Keeping one direction of a positive remainder for a quartic-plus-octic potential in two dimensions

(a) A particle in two dimensions has H = −∇² + V with V = 4r⁸ − r⁴ (ħ²/2m = 1). E₀ is its lowest energy with angular momentum ℓ = 1. Compare V with a solvable potential, then improve that bound by the Cauchy–Schwarz inequality.
(b) As in (a), with V = 4r⁸ − 2r⁴.

Bounds are rounded outwards (lower ones down, upper ones up). Percentages come from the rounded numbers as printed.

(a) Writing ψ = re^(iθ)f(r) makes f a radial function in 4 dimensions, with ∇²f = f″ + 3f′/r and weight r³.

With the harmonic potential V₀ = 9r², H₀ has levels eₙ = 3(4n + 4). It has φ = e^(−3r²/2) at energy e₀ = 12 and a gap Δ = 12 above it. The remainder P = V − V₀ + 19/3 is nonnegative,
  V − V₀ + 19/3 = 4r⁸ − r⁴ − 9r² + 19/3 = 4(r⁴ − 3/4)² + 5(r² − 9/10)² + 1/30 ≥ 0
and dropping it gives E₀ ≥ 12 − 19/3 = 17/3.

Keep instead P ≥ |Pφ⟩⟨Pφ|/⟨P⟩ and H₀ ≥ e₀ + Δ(1 − |φ⟩⟨φ|). Their sum exceeds e₀ by at least the lower eigenvalue δ of a 2 × 2 matrix on the span of φ and Pφ, with trace Δ + ⟨P²⟩/⟨P⟩ and determinant Δ⟨P⟩. Averaging over the normalized φ², ⟨rⁿ⁺²⟩/⟨rⁿ⟩ = (n + 4)/6, so ⟨r²⟩ = 2/3, ⟨r⁴⟩ = 2/3, ⟨r⁶⟩ = 8/9, ⟨r⁸⟩ = 40/27, ⟨r¹⁰⟩ = 80/27, ⟨r¹²⟩ = 560/81 and ⟨r¹⁶⟩ = 4480/81. Then
  ⟨P⟩ = ⟨4r⁸ − r⁴ − 9r² + 19/3⟩ = 160/27 − 2/3 − 6 + 19/3 = 151/27
  ⟨P²⟩ = ⟨16r¹⁶ − 8r¹² − 72r¹⁰ + 155r⁸/3 + 18r⁶ + 205r⁴/3 − 114r² + 361/9⟩ = 71680/81 − 4480/81 − 640/3 + 6200/81 + 16 + 410/9 − 76 + 361/9 = 58199/81
  trace = 12 + (58199/81)/(151/27) = 63635/453 and determinant = 604/9
so E₀ ≥ 17/3 + δ = 17/3 + 63635/906 − √((63635/906)² − 604/9) > 6.14. From above, φ itself gives E₀ ≤ 17/3 + 151/27 = 304/27 < 11.26.

Take f = (1 + 4r²)φ with φ = e^(−3r²), so that f′/φ = 2r − 24r³. Averaging over the normalized φ², ⟨rⁿ⁺²⟩/⟨rⁿ⟩ = (n + 4)/12, so ⟨r²⟩ = 1/3, ⟨r⁴⟩ = 1/6, ⟨r⁶⟩ = 1/9, ⟨r⁸⟩ = 5/54, ⟨r¹⁰⟩ = 5/54 and ⟨r¹²⟩ = 35/324. Then
  norm = ⟨16r⁴ + 8r² + 1⟩ = 8/3 + 8/3 + 1 = 19/3
  kinetic = ⟨576r⁶ − 96r⁴ + 4r²⟩ = 64 − 16 + 4/3 = 148/3
  potential = ⟨64r¹² + 32r¹⁰ − 12r⁸ − 8r⁶ − r⁴⟩ = 560/81 + 80/27 − 10/9 − 8/9 − 1/6 = 1249/162
and E₀ ≤ (148/3 + 1249/162)/(19/3) = 9241/1026 < 9.01.

So 6.14 ≤ E₀ ≤ 9.01, a gap of 33% of the height above the bottom of the well (8.81). Numerically (uncertified) E₀ ≈ 8.746. On the same scale the lower bounds 5.66 and 6.14 miss it by 35% and 30%, and the upper bounds 11.26 and 9.01 by 29% and 3.0%. The projection recovers 16% of what dropping P lost.

(b) With the harmonic potential V₀ = 16r², H₀ has levels eₙ = 4(4n + 4). It has φ = e^(−2r²) at energy e₀ = 16 and a gap Δ = 16 above it. The remainder P = V − V₀ + 29/2 is nonnegative,
  V − V₀ + 29/2 = 4r⁸ − 2r⁴ − 16r² + 29/2 = (r² − 1)²(4r⁴ + 8r² + 2) + 8(r² − 5/4)² ≥ 0
and dropping it gives E₀ ≥ 16 − 29/2 = 3/2.

Averaging over the normalized φ², ⟨rⁿ⁺²⟩/⟨rⁿ⟩ = (n + 4)/8, so ⟨r²⟩ = 1/2, ⟨r⁴⟩ = 3/8, ⟨r⁶⟩ = 3/8, ⟨r⁸⟩ = 15/32, ⟨r¹⁰⟩ = 45/64, ⟨r¹²⟩ = 315/256 and ⟨r¹⁶⟩ = 2835/512. Then
  ⟨P⟩ = ⟨4r⁸ − 2r⁴ − 16r² + 29/2⟩ = 15/8 − 3/4 − 8 + 29/2 = 61/8
  ⟨P²⟩ = ⟨16r¹⁶ − 16r¹² − 128r¹⁰ + 120r⁸ + 64r⁶ + 198r⁴ − 464r² + 841/4⟩ = 2835/32 − 315/16 − 90 + 225/4 + 24 + 297/4 − 232 + 841/4 = 3573/32
  trace = 16 + (3573/32)/(61/8) = 7477/244 and determinant = 122
so E₀ ≥ 3/2 + δ = 3/2 + 7477/488 − √((7477/488)² − 122) > 6.20. From above, φ itself gives E₀ ≤ 3/2 + 61/8 = 73/8 < 9.13.

Take f = (1 + 5r²)φ with φ = e^(−3r²), so that f′/φ = 4r − 30r³. Averaging over the normalized φ², ⟨rⁿ⁺²⟩/⟨rⁿ⟩ = (n + 4)/12, so ⟨r²⟩ = 1/3, ⟨r⁴⟩ = 1/6, ⟨r⁶⟩ = 1/9, ⟨r⁸⟩ = 5/54, ⟨r¹⁰⟩ = 5/54 and ⟨r¹²⟩ = 35/324. Then
  norm = ⟨25r⁴ + 10r² + 1⟩ = 25/6 + 10/3 + 1 = 17/2
  kinetic = ⟨900r⁶ − 240r⁴ + 16r²⟩ = 100 − 40 + 16/3 = 196/3
  potential = ⟨100r¹² + 40r¹⁰ − 46r⁸ − 20r⁶ − 2r⁴⟩ = 875/81 + 100/27 − 115/27 − 20/9 − 1/3 = 623/81
and E₀ ≤ (196/3 + 623/81)/(17/2) = 11830/1377 < 8.60.

So 6.20 ≤ E₀ ≤ 8.60, a gap of 28% of the height above the bottom of the well (8.51). Numerically (uncertified) E₀ ≈ 8.263. On the same scale the lower bounds 1.50 and 6.20 miss it by 79% and 24%, and the upper bounds 9.13 and 8.60 by 10% and 4.0%. The projection recovers 69% of what dropping P lost.